Rydberg blockade on a 31-site patch of the triangular lattice, at detuning Δ = 4

31 atoms sit on a triangular grid of spacing 1 (dots are empty):
   .   .   .   .   1   .   .
 .   2   3   .   .   4   .   .
   .   .   5   6   7   .   .
 .   .   8   9  10  11   .  12
  13  14  15  16  17  18  19
20   .  21  22  23  24   .   .
   .   .  25  26  27   .   .
 .   .  28   .   .  29  30   .
   .   .  31   .   .   .   .
A radius of 1.9 blockades 102 pairs. No such pair may be doubly excited. In units of half the Rabi frequency, H = −Σ σˣᵢ − Δk on the allowed configurations, where k counts excited atoms and Δ = 4. Bound the lowest energy E₀.

Bounds, including those on Hψ/ψ, ⟨k⟩ and the cliques' levels, are rounded outwards (lower ones down, upper ones up) unless marked ≈. Widths come from the printed bounds.

Keeping the blockade only inside the cliques {1,4}, {2,3,5}, {6,7,10,11}, {8,9,15,16}, {12,19}, {13,14,20}, {17,18,23,24}, {21,22,25,26}, {27,29,30}, {28,31} enlarges the space, which can only lower the energy. Each clique is then a superatom whose drive grows as √size, with lowest level −(4 + √(16 + 4×4))/2 > −4.829, −(4 + √(16 + 4×3))/2 > −4.646 and −(4 + √(16 + 4×2))/2 > −4.45, so E₀ ≥ −4×4.829 − 3×4.646 − 3×4.45 = −46.604.

Off-diagonal elements are ≤ 0, so E₀ ≥ min Hψ/ψ for any ψ > 0 (Barta). The N(k) configurations with k excitations leave at most F(k) atoms free to be excited. Take ψ = 1.44ᵏ. Then Hψ/ψ (last column) is lowest for an excited set that leaves the most free:
k | N | such a set | its free atoms | F | −k/1.44 − 4k − 1.44F ≥
0 | 1 | {} | {1…31} | 31 | −44.64
1 | 31 | {1} | {2,3,5,6,8…31} | 28 | −45.02
2 | 363 | {1,2} | {6,8…31} | 25 | −45.39
3 | 2135 | {1,2,12} | {6,8,9,10,11,13…17,20…31} | 22 | −45.77
4 | 6993 | {1,2,12,20} | {6,8,9,10,11,15,16,17,21…31} | 19 | −46.14
5 | 13,179 | {1,2,12,20,30} | {6,8,9,10,11,15,16,17,21…26,28,31} | 16 | −46.52
6 | 14,020 | {1,2,12,20,30,31} | {6,8,9,10,11,15,16,17,21,22,23,24,26} | 13 | −46.89
7 | 7773 | {1,2,6,12,20,30,31} | {15,17,21,22,23,24,26} | 7 | −42.95
8 | 1926 | {1,2,6,12,17,26,30,31} | {13,14,15,20} | 4 | −43.32
9 | 242 | {1,2,6,12,15,17,26,30,31} | {13,20} | 2 | −45.13
10 | 12 | {1,2,6,12,13,15,17,26,30,31} | {} | 0 | −46.95
So this ψ gives E₀ ≥ −46.95. From above, ψ = 7.7ᵏ weights the rows by N×59.29ᵏ, mostly k = 8 (3.3%), k = 9 (24.5%) and k = 10 (72.0%). The unrounded weights give ⟨k⟩ ≥ 9.682, so E₀ ≤ −(4 + 2/7.7)⟨k⟩ ≤ −41.24.

Now let ψ be any function of k. Barta gives E₀ ≥ −44.8 if every ratio r(k) = ψ(k+1)/ψ(k) has F(k)r(k) ≤ 44.8 − 4k − k/r(k−1). Rounding each down:
  r(0) = 44.8/31 → 1.445
  r(1) = (44.8 − 4 − 1/1.445)/28 → 1.432
  r(2) = (44.8 − 8 − 2/1.432)/25 → 1.416
  r(3) = (44.8 − 12 − 3/1.416)/22 → 1.394
  r(4) = (44.8 − 16 − 4/1.394)/19 → 1.364
  r(5) = (44.8 − 20 − 5/1.364)/16 → 1.32
  r(6) = (44.8 − 24 − 6/1.32)/13 → 1.25
  r(7) = (44.8 − 28 − 7/1.25)/7 → 1.6
  r(8) = (44.8 − 32 − 8/1.6)/4 → 1.95
  r(9) = (44.8 − 36 − 9/1.95)/2 → 2.092
and finally 44.8 − 40 − 10/2.092 ≈ 0.020 ≥ 0. This is a tridiagonal eigenproblem with squared off-diagonals (k+1)F(k) = 31, 56, 75, 88, 95, 96, 91, 56, 36, 20. Rayleigh's upper bound replaces F(k) by its mean (k+1)N(k+1)/N(k), giving 31, 2²×363/31 ≈ 46.8, 3²×2135/363 ≈ 52.9, 4²×6993/2135 ≈ 52.4, 5²×13179/6993 ≈ 47.1, 6²×14020/13179 ≈ 38.3, 7²×7773/14020 ≈ 27.2, 8²×1926/7773 ≈ 15.9, 9²×242/1926 ≈ 10.2, 10²×12/242 ≈ 4.96.

Or each excited atom brings its own factor:
atoms | neighbours | factor | true occupation ≈
1, 2, 12, 20, 30, 31 | 1: {4,7} | 2.37 | 0.78
3, 4, 13, 19, 28, 29 | 3: {2,5,6,8} | 1.65 | 0.15
5, 7, 14, 18, 25, 27 | 5: {2,3,6,8,9,10,15} | 0.4 | 0.0001
6, 8, 11, 21, 24, 26 | 6: {3,4,5,7…11,16} | 1.55 | 0.32
9, 10, 15, 17, 22, 23 | 9: {5,6,7,8,10,14,15,16,17,22} | 1.55 | 0.32
16 | 16: {6,8,9,10,11,15,17,21,22,23,24,26} | 0.38 | <0.0001
Of the 46,675 configurations, none is worse than the first of these three:
  {5,7,14,16,18,25,27} excited, none free: −28 − 6/0.4 − 1/0.38 ≥ −45.632
  {1,2,12,20,30,31} excited, {6,8,9,10,11,15,16,17,21,22,23,24,26} free: −24 − 6/2.37 − 12×1.55 − 0.38 ≥ −45.512
  {1,2,12,20,30} excited, {6,8,9,10,11,15,16,17,21…26,28,31} free: −20 − 5/2.37 − 12×1.55 − 0.38 − 0.4 − 1.65 − 2.37 ≥ −45.510
So E₀ ≥ −45.632, against −46.95 with one factor.

Barta's and Rayleigh's bounds, each optimized separately, with parameters counted after symmetry and widths relative to the 2.794 that driving provably gains below −40:
  ψ(k), from the two tridiagonal eigenvalues (10 parameters): [−44.7935, −41.2524], 127%
  a factor per excited atom (6 parameters, 0.3 s): [−45.4857, −42.2438], 116%
  × a function of k (15 parameters, 0.5 s): [−44.3136, −42.2452], 74%
  × a factor per free atom (20 parameters, 1 s): [−43.0026, −42.5441], 16%
  × pair factors at distance 2 in the blockade graph (39 parameters, 4 s): [−42.8337, −42.7795], 1.9%
  eigenvector (all 46,675 configurations, 0.3 s): [−42.7941, −42.7940]

With 39 parameters, the ψ found by minimizing ⟨H⟩ has min Hψ/ψ ≈ −120.48, while Barta's best ψ has ⟨H⟩ ≈ −42.61.

Eigenvectors also give E₀ ≥ −40.4558 at Δ = 3.75 and −45.1485 at 4.25. By concavity in Δ, the ground state's ⟨k⟩ lies between 4(42.794 − 40.4558) = 9.3528 and 4(45.1485 − 42.794) = 9.418. So a measurement finds one of the 12 maximum independent sets with probability ≥ ⟨k⟩ − 9 ≥ 0.3528 (numerically 0.53).